Charge transfer with six strictly correlated electrons on 11 sites of a square lattice

A finite lattice model has six electrons, at most one per site. The sites are A (0,0), B (0,1), C (1,1), D (2,1), E (0,2), F (1,2), G (2,2), H (0,3), J (1,3), K (2,3), L (3,3):

  A
  B C D
  E F G
  H J K L

The Coulomb pair energy 60/r is rounded to w = 60, 42, 30, 27, 21, 20, 19, 17, 14 at squared distances r² = 1, 2, 4, 5, 8, 9, 10, 13, 18. For 0 ≤ x ≤ 0.8 the mean occupations are ρ = A 1 − x, B 0.5, C 0.7, D 1 − x, E x, F 0.4, G 0.3, H 0.6, J 0.6, K 0.2 + x, L 0.7. A plan is a mixture of configurations (lists of occupied sites) with these means, and V(x) is the least mean repulsion of any plan.

The pair energies are
   B  C  D  E  F  G  H  J  K  L
A 60 42 27 30 27 21 20 19 17 14
B    60 30 60 42 27 30 27 21 17
C       60 42 60 42 27 30 27 21
D          27 42 60 21 27 30 27
E             60 30 60 42 27 19
F                60 42 60 42 27
G                   27 42 60 42
H                      60 30 20
J                         60 30
K                            60

Lower bounds. For a potential u on the sites, let c be the least of repulsion minus summed u over the 462 configurations. Averaging over a plan gives V(x) ≥ c + Σ u_i ρ_i(x), a line of slope u_E + u_K − u_A − u_D. Each u below is optimal at the stated x, and a configuration that attains c is in brackets.
1. At x = 0, u = (29, 68, 101, 77, 34, 86, 80, 22, 54, 37, 0) has c = 491 − 329 = 162 (ABCDJL) and Σuρ = 322.1 − 35x, so V ≥ 484.1 − 35x.
2. At x = 0.8, u = (0, 63, 70, 26, 102, 113, 73, 75, 104, 94, 22) has c = 502 − 414 = 88 (ACEGHK) and Σuρ = 315.2 + 170x, so V ≥ 403.2 + 170x.
3. Lines 1 and 2 cross at x ≈ 0.39, where u = (0, 43, 76, 38, 23, 76, 50, 13, 59, 53, 0) has c = 481 − 223 = 258 (ABDFHK) and Σuρ = 211.9 + 38x, so V ≥ 469.9 + 38x.
4. Lines 1 and 3 cross at x ≈ 0.19, where u = (9, 48, 81, 57, 20, 72, 66, 8, 40, 37, 0) has c = 494 − 244 = 250 (ABCGJL) and Σuρ = 231.5 − 9x, so V ≥ 481.5 − 9x.
5. Lines 2 and 3 cross at x ≈ 0.51, where u = (0, 63, 82, 37, 93, 105, 61, 63, 92, 75, 10) has c = 507 − 379 = 128 (ACDEJK) and Σuρ = 301.2 + 131x, so V ≥ 429.2 + 131x.
6. Lines 3 and 4 cross at x ≈ 0.25, where u = (0, 42, 75, 54, 20, 75, 66, 11, 57, 51, 0) has c = 481 − 233 = 248 (ABDFHK) and Σuρ = 228.3 + 17x, so V ≥ 476.3 + 17x.
7. Lines 3 and 5 cross at x ≈ 0.44, where u = (0, 50, 72, 27, 66, 86, 39, 49, 73, 53, 0) has c = 481 − 265 = 216 (ABDFHK) and Σuρ = 232.3 + 92x, so V ≥ 448.3 + 92x.
8. Lines 2 and 5 cross at x ≈ 0.67, where u = (0, 63, 82, 37, 101, 113, 69, 71, 100, 86, 18) has c = 502 − 409 = 93 (ACEGHK) and Σuρ = 324.2 + 150x, so V ≥ 417.2 + 150x.
9. Lines 3 and 6 cross at x ≈ 0.30, where u = (0, 42, 75, 38, 22, 75, 49, 12, 58, 52, 0) has c = 481 − 219 = 262 (ABDFHK) and Σuρ = 208.6 + 36x, so V ≥ 470.6 + 36x.
10. Lines 5 and 7 cross at x ≈ 0.49, where u = (0, 50, 72, 27, 70, 90, 43, 53, 77, 57, 0) has c = 481 − 277 = 204 (ABDFHK) and Σuρ = 240.7 + 100x, so V ≥ 444.7 + 100x.
11. Lines 5 and 8 cross at x ≈ 0.63, where u = (0, 63, 82, 37, 98, 110, 66, 68, 97, 80, 15) has c = 502 − 394 = 108 (ACEGHK) and Σuρ = 315.2 + 141x, so V ≥ 423.2 + 141x.

Upper bounds. At both ends, and wherever the highest line changes, a plan attains it:
x = 0: 0.2 ABCDJL + 0.2 ABDFJL + 0.2 ACDGHL + 0.1 ABDFHK + 0.1 ACDFHK + 0.1 ACDGHJ + 0.1 ACDHJL costs 0.2·491 + 0.2·476 + 0.2·471 + 0.1·481 + 0.1·514 + 0.1·525 + 0.1·445 = 484.1.
Lines 1 and 4, x = 2.6/26 = 0.1: 0.2 ABDFHK + 0.2 ACDHJL + 0.1 ABCGJL + 0.1 ABDFJL + 0.1 ACDEJL + 0.1 ACDFHK + 0.1 ACDGHL + 0.1 BCDGJL costs 0.2·481 + 0.2·445 + 0.1·494 + 0.1·476 + 0.1·457 + 0.1·514 + 0.1·471 + 0.1·542 = 480.6.
Lines 4 and 6, x = 5.2/26 = 0.2: 0.2 ABDFHK + 0.2 ACDHJL + 0.2 ACEGJL + 0.1 ABDFJL + 0.1 ACDFHK + 0.1 BCDGJL + 0.1 BCDHKL costs 0.2·481 + 0.2·445 + 0.2·466 + 0.1·476 + 0.1·514 + 0.1·542 + 0.1·481 = 479.7.
Lines 6 and 9, x = 5.7/19 = 0.3: 0.3 ACEGJL + 0.2 ABDFHK + 0.1 ACDFHK + 0.1 ACDHJL + 0.1 BCDHJL + 0.1 BCDJKL + 0.1 BDFHKL costs 0.3·466 + 0.2·481 + 0.1·514 + 0.1·445 + 0.1·487 + 0.1·527 + 0.1·481 = 481.4.
Lines 9 and 3, x = 0.7/2 = 0.35: 0.3 ACEGJL + 0.15 ABDFHK + 0.15 BCDHJL + 0.15 BDFHKL + 0.05 ACDEJK + 0.05 ACDFHK + 0.05 ACDHJK + 0.05 ACFHKL + 0.05 BCDJKL costs 0.3·466 + 0.15·481 + 0.15·487 + 0.15·481 + 0.05·507 + 0.05·514 + 0.05·497 + 0.05·476 + 0.05·527 = 483.2.
Lines 3 and 7, x = 21.6/54 = 0.4: 0.3 ACEGJL + 0.2 BDFHKL + 0.1 ABDFHK + 0.1 ACDEJK + 0.1 ACFHKL + 0.1 BCDHJK + 0.1 BCDHJL costs 0.3·466 + 0.2·481 + 0.1·481 + 0.1·507 + 0.1·476 + 0.1·540 + 0.1·487 = 485.1.
Lines 7 and 10, x = 3.6/8 = 0.45: 0.3 ACEGJL + 0.25 BDFHKL + 0.15 BCDHJK + 0.1 ACDEJK + 0.05 ABDFHK + 0.05 ACEHJL + 0.05 ACFHKL + 0.05 BCFHKL costs 0.3·466 + 0.25·481 + 0.15·540 + 0.1·507 + 0.05·481 + 0.05·476 + 0.05·476 + 0.05·526 = 489.7.
Lines 10 and 5, x = 15.5/31 = 0.5: 0.3 ACEGJL + 0.3 BDFHKL + 0.1 ACDEJK + 0.1 ACEHJK + 0.1 BCDHJK + 0.1 BCFHKL costs 0.3·466 + 0.3·481 + 0.1·507 + 0.1·533 + 0.1·540 + 0.1·526 = 494.7.
Lines 5 and 11, x = 6/10 = 0.6: 0.3 BDFHKL + 0.2 ACEGJL + 0.1 ACEGJK + 0.1 ACEHJK + 0.1 BCEJKL + 0.1 BCFHKL + 0.1 CDEHJK costs 0.3·481 + 0.2·466 + 0.1·531 + 0.1·533 + 0.1·543 + 0.1·526 + 0.1·570 = 507.8.
Lines 11 and 8, x = 6/9 = 2/3: 7/30 BDFHKL + 1/6 ACEGJK + 2/15 ACEJKL + 2/15 CEGHJL + 0.1 BCEJKL + 0.1 BCFHKL + 1/15 BDEFHK + 1/30 ACEHJK + 1/30 CDEHJK costs (7/30)·481 + (1/6)·531 + (2/15)·480 + (2/15)·534 + 0.1·543 + 0.1·526 + (1/15)·564 + (1/30)·533 + (1/30)·570 = 517.2.
Lines 8 and 2, x = 14/20 = 0.7: 0.3 BDFHKL + 0.2 ACEGJK + 0.2 BCEJKL + 0.1 ACEHJK + 0.1 CEFHKL + 0.1 CEGHJL costs 0.3·481 + 0.2·531 + 0.2·543 + 0.1·533 + 0.1·564 + 0.1·534 = 522.2.
x = 0.8: 0.2 BCEJKL + 0.2 BDFHKL + 0.2 CEGHJK + 0.1 ACEGJK + 0.1 ACEJKL + 0.1 BEFHKL + 0.1 CEFHKL costs 0.2·543 + 0.2·481 + 0.2·606 + 0.1·531 + 0.1·480 + 0.1·557 + 0.1·564 = 539.2.
Mixing neighbouring plans attains it in between, so V is exact throughout. Its greatest sag below its end-to-end chord is 26.55, and relative to that the largest gap was 55% with 2 lines, 24% with 3 or 4, 7.7% with 5 or 6, 2.5% with 7 and 1.2% with 8 to 10.

At a kink two potentials are optimal, so their difference stops a combination of counts n from fluctuating:
x | slope | in every optimal plan
0.1 | −35 → −9 | 7n(KL) − 3n(ABCD) = −2
0.2 | −9 → 17 | 17n(J) + 14n(K) + 3n(FH) − 3n(D) − 6n(BC) − 9n(A) = 2, and also n(JK) = 1
0.3 | 17 → 36 | 2n(E) + n(HJK) − 16n(D) − 17n(G) = −14, and also n(DG) = 1
0.35 | 36 → 38 | n(ADL) = 2
0.4 | 38 → 92 | 43n(E) + 36n(H) + 14n(J) + 10n(F) + 7n(B) − 4n(C) − 11n(DG) = 42, and also n(EH) = 1
0.45 | 92 → 100 | n(ABCDL) = 3
0.5 | 100 → 131 | 13n(E) + 8n(GK) + 5n(FJ) + 3n(B) − 10n(A) = 16, and also n(AB) = 1
0.6 | 131 → 141 | n(ABCD) = 2
2/3 | 141 → 150 | n(K) − n(ABCD) = −1
0.7 | 150 → 170 | 4n(K) − 3n(E) − 4n(ABF) − 15n(D) − 16n(C) = −19, and also n(CD) = 1
For any bias b between 38 and 92, V(x) − bx is least at x = 0.4.